Lowest energy at 4 flux quanta per cell in a hexagonal lattice with plane group p31m

A spinless charge in the infinite plane has H = (−i∇ − A)² + V, with

V = −0.1 C₁ − 0.05 C₂ + 0.05 C₃
C₁ = cos x + cos y + cos(x − y)
C₂ = cos(2x − y) + cos(x − 2y) + cos(x + y)
C₃ = sin(2x − y) − sin(x − 2y) − sin(x + y)

The coordinates are the phases bᵢ·r of the cell's reciprocal basis, so ∇² = ∂x² + ∂x∂y + ∂y², with energies in units of ħ²b₁²/2m. Reciprocal vectors G = (h, j) have integer entries, and |G|² = h² + hj + j². Lengths are in units of 1/b₁. The field B = curl A is uniform, and B times the cell's area is 2π × 4. Bound the bottom E₀ of the spectrum.

Bounds are rounded outwards (lower ones down, upper ones up) unless marked ≈, and the factors exp(−X/2) and √(1 − exp(−X)) below are rounded up. Percentages come from the printed numbers.

The cell's area is 4π²/√0.75, so B ≈ 0.551329, and without V the Landau levels are (2n + 1)B. Term by term V ≥ −(0.1×3 + 0.05×3 + 0.05×3) = −0.6, and subdividing the cell proves V ≥ v = −0.451. Hence E₀ ≥ B + v ≥ 0.100. By the diamagnetic inequality, E₀ is also at least its value with no field, which plane waves put above −0.021. To mix the two, let K = (−i∇ − A)² ≥ B and write H = 0.8K + (0.2K + V). The bracket is at least the bottom of −0.2∇² + V, which plane waves put above −0.130. So E₀ ≥ 0.8B − 0.130 ≥ 0.311, better than either.

Let P project on the lowest Landau level. It turns a wave exp(iG·r) into exp(−X/2) times a unitary, with X = |G|²/2B. These are the waves of V and V²:

wave | G² | sum of coefficients' sizes ≤ | X | exp(−X/2) ≤
C₁ | 1 | 3 | 0.907 | 0.636
C₂ | 3 | 3 | 2.72 | 0.257
C₃ | 3 | 3 | 2.72 | 0.257
C₄ = cos 2x + cos 2y + cos(2x − 2y) | 4 | 3 | 3.628 | 0.164
C₅ = cos(3x − 2y) + cos(3x − y) + cos(2x − 3y) + cos(2x + y) + cos(x − 3y) + cos(x + 2y) | 7 | 6 | 6.35 | 0.042
C₆ = sin(3x − 2y) + sin(3x − y) − sin(2x − 3y) − sin(2x + y) − sin(x − 3y) − sin(x + 2y) | 7 | 6 | 6.35 | 0.042
C₇ = cos 3x + cos 3y + cos(3x − 3y) | 9 | 3 | 8.16 | 0.017
C₉ = sin(4x − 2y) − sin(2x − 4y) − sin(2x + 2y) | 12 | 3 | 10.9 | 0.005

So ‖PVP‖ ≤ 0.3×0.636 + 0.15×0.257 + 0.15×0.257 = 0.2679. Each wave leaks out of the level with amplitude √(1 − exp(−X)), so the squared coupling to higher levels is at most (0.3×0.773 + 0.15×0.967 + 0.15×0.967)² ≤ 0.2725. It's also at most ‖PV²P‖, and
V² = 0.0225 + 0.02 C₁ + 0.01 C₂ + 0.005 C₃ + 0.015 C₄ + 0.005 C₅ − 0.005 C₆ + 0.005 C₇ − 0.0025 C₉
makes that at most 0.0225 + 0.06×0.636 + 0.03×0.257 + 0.015×0.257 + 0.045×0.164 + 0.03×0.042 + 0.03×0.042 + 0.015×0.017 + 0.0075×0.005 ≤ 0.0825. The two blocks of H are at least B − 0.2679 ≥ 0.2834 and 3B + v ≥ 1.2029. The 2×2 matrix with that diagonal and squared coupling 0.0825 gives E₀ ≥ 0.201, which is no improvement. From above, the level's Gaussian state damps each wave by exp(−X). Centred at (0, 0)π, where C₁ ≈ 3.00, C₂ ≈ 3.00 and C₃ ≈ 0, it gives E₀ ≤ 0.421.

The unitaries for (1, 0) and (0, 1) commute up to exp(±2πi × 1/4), so they reduce to 4×4 clock and shift matrices, times phases exp(iθ₁) and exp(iθ₂). Now let P keep N levels. At each θ, Ritz's method gives an upper bound. Any E < (2N + 1)B + v is a lower one if no eigenvalue falls below it on subtracting [PV²P − (PVP)²]/[(2N + 1)B + v − E] (Schur). The best state's energy is stationary in θ, so a grid of half-spacing δ misses it by at most ½Σ|V(G)|(|h| + |j|)²δ² ≈ 1.08δ², an allowance that the lower bounds include.

N | (2N + 1)B + v | E₀ ≥ | E₀ ≤ | width/(B − E₀) | allowance for θ | time
1 | 1.20 | 0.379 | 0.417 | 25% | 0.00023 | 1.5 s
2 | 2.31 | 0.3941 | 0.4023 | 5.3% | 0.00023 | 1.8 s
4 | 4.51 | 0.39656 | 0.39734 | 0.51% | 0.00023 | 1.9 s
8 | 8.92 | 0.39670 | 0.39695 | 0.16% | 0.00023 | 2.8 s

So 0.39670 ≤ E₀ ≤ 0.39695, and the lattice lowers the energy by between 0.15437 and 0.15463. The table's percentages take B − E₀ as 0.15437. The lowest level's upper bound alone finds 87% of the proved 0.15437. At other fields:

flux quanta | B | E₀ | B − E₀
0 | 0 | [−0.021, −0.020] | [0.020, 0.021]
2 | 0.2757 | [0.185, 0.186] | [0.089, 0.091]
4 | 0.551329 | [0.39670, 0.39695] | [0.15437, 0.15463]
8 | 1.1027 | [0.861, 0.863] | [0.239, 0.242]